The ground-state spin of Fe₄Cu₄ as an 8-site fragment of the kagome lattice

Sites 1, 3, 7, 8 are Fe³⁺ (s = 5/2); sites 2, 4, 5, 6 are Cu²⁺ (s = 1/2). H = Σ J Sᵢ·Sⱼ over 10 bonds (model values, cm⁻¹):
J = 30 on 2–5, 4–5, 4–6, 5–6
J = 20 on 1–4, 3–4, 6–7, 6–8
J = 10 on 1–3, 7–8
Without diagonalizing, which total spin from 0 to 12 has the least energy E(S)? M is the total Sᶻ.

Bounds are rounded outwards (lower ones down, upper ones up). Differences and the percentage come from the printed bounds.

Lieb–Mattis fails on the loop 1–3–4–1, with its 3 antiferromagnetic bonds. A best collinear state turns 2, 3, 4, 7 down and frustrates 3–4, 5–6, 6–8, for an energy −255 + 2×57.5 = −140 and |M| = 0. Others tie with it at |M| = 1.

S(A) sums the spins on the sites A, and a ⊗ b → c gives the sizes of two spins and of their sum. In a coupled state Sᵢ acts as gᵢS(A) (projection theorem), with g = 1 at first. Joining A to B adds the energy K times the product S(A)·S(B), where K = Σ J gᵢgⱼ over the bonds between them:
  S₁ with S₃, 5/2 ⊗ 5/2 → 1: product (2 − 8.75 − 8.75)/2 = −7.75, K = 10, energy −77.5; g scales by 1/2 and 1/2.
  S(1,3) with S₆, 1 ⊗ 1/2 → 3/2: product (3.75 − 2 − 0.75)/2 = 0.5, K = 0, energy 0; g scales by (2 + 0.5)/3.75 = 2/3 and 1/3.
  S₂ with S₅, 1/2 ⊗ 1/2 → 0: product (0 − 0.75 − 0.75)/2 = −0.75, K = 30, energy −22.5.
  S₇ with S₈, 5/2 ⊗ 5/2 → 1: product (2 − 8.75 − 8.75)/2 = −7.75, K = 10, energy −77.5; g scales by 1/2 and 1/2.
  S₄ with S(7,8), 1/2 ⊗ 1 → 3/2: product (3.75 − 0.75 − 2)/2 = 0.5, K = 0, energy 0; g scales by (0.75 + 0.5)/3.75 = 1/3 and 2/3.
  S(1,3,6) with S(4,7,8), 3/2 ⊗ 3/2 → 0: product (0 − 3.75 − 3.75)/2 = −3.75, K = 4×20×(1/3)×(1/3) + 30×(1/3)×(1/3) = 110/9, energy −275/6.
So min E ≤ −2×77.5 − 22.5 − 275/6 = −670/3, with S = 0. A matrix-product state certifies E(0) ≤ −226.94. Any sector with a lower bound above that is out.

Split H − 25M into solvable pieces, whose minima add up to a lower bound. M′ is a piece's own M:
  30 S₂·S₅ − 25M′ is least at 1/2 ⊗ 1/2 → 0: 30×(−0.75) − 25×0 = −22.5
  5 S₄·S(1,3,5) is least at 1/2 ⊗ 11/2 → 5: 5×(−3.25) = −16.25; likewise S₆·S(5,7,8)
  5 S₄·S(1,3,5,6) is least at 1/2 ⊗ 6 → 11/2: 5×(−3.5) = −17.5; likewise S₆·S(4,5,7,8)
  5 S(1,3,4)² − 25M′ is least at spin 3/2: 5×3.75 − 25×(3/2) = −18.75; likewise S(6,7,8)²
  10 S(4,5,6)² is least at spin 1/2: 10×0.75 = 7.5
Bonds in several pieces get their full J: 10 + 2×5 = 20 on 1–4; 20 + 2×5 = 30 on 4–5, 4–6 (and bonds equivalent by symmetry). The pieces' fields total 25 on every site. Subtract the squares' s(s+1) terms, 205. The sum is −22.5 − 2×16.25 − 2×17.5 − 2×18.75 + 7.5 − 205 = −325, so at M = S, E(S) ≥ −325 + 25S. That reaches −226.94 at S ≈ 3.92, and excludes S ≥ 4.

A moment bound minimizes ⟨H⟩ requiring only ⟨O†O⟩ ≥ 0 for spin polynomials O of a given degree (at degree 3, scalars and vectors on connected sites), and that S² acts as S(S+1) in the moments used. Optimality adds two facts about a sector's lowest state: ⟨[H, Sᵢ·Sⱼ×Sₖ]⟩ = 0, and ⟨[O, [H, O]]⟩ ≥ 0 for O = Σ c Sᵢ·Sⱼ. Certified bounds on E(S) (costs are for S = 0), with a dash where one wasn't run:
S | multiplets | degree 1 (10 moments, <0.1 s) ≥ | degree 2 (75, <0.1 s) ≥ | + optimality (75, <0.1 s) ≥ | + degree 3 (126, 0.2 s) ≥ | trial ≤
0 | 78 | −259.65 | −229.18 | −229.13 | −227.04 | −226.94
1 | 216 | −260.61 | −225.99 | −225.73 | −225.31 | −225.27
2 | 312 | −255.88 | −217.54 | – | – | –
3 | 360 | −246.79 | −204.45 | – | – | –
The spins not listed are already excluded.

Degree 1 removes none; degree 2 removes S = 1, 2 and 3. E(0) is enclosed to 0.1 cm⁻¹ (0.044% of 226.94). So the ground state has S = 0. The lowest level of another spin lies between −225.31 + 226.94 = 1.63 and −225.27 + 227.04 = 1.77 cm⁻¹ higher.

Uncertified, symmetrized ⟨Sᵢ·Sⱼ⟩ at S = 0 in the last relaxation (trial state in brackets), for one bond of each symmetry class: −7.77 (−7.75) on 1–3, −0.45 (−0.45) on 1–4, −0.70 (−0.70) on 2–5, −0.12 (−0.12) on 4–5, −0.25 (−0.25) on 4–6.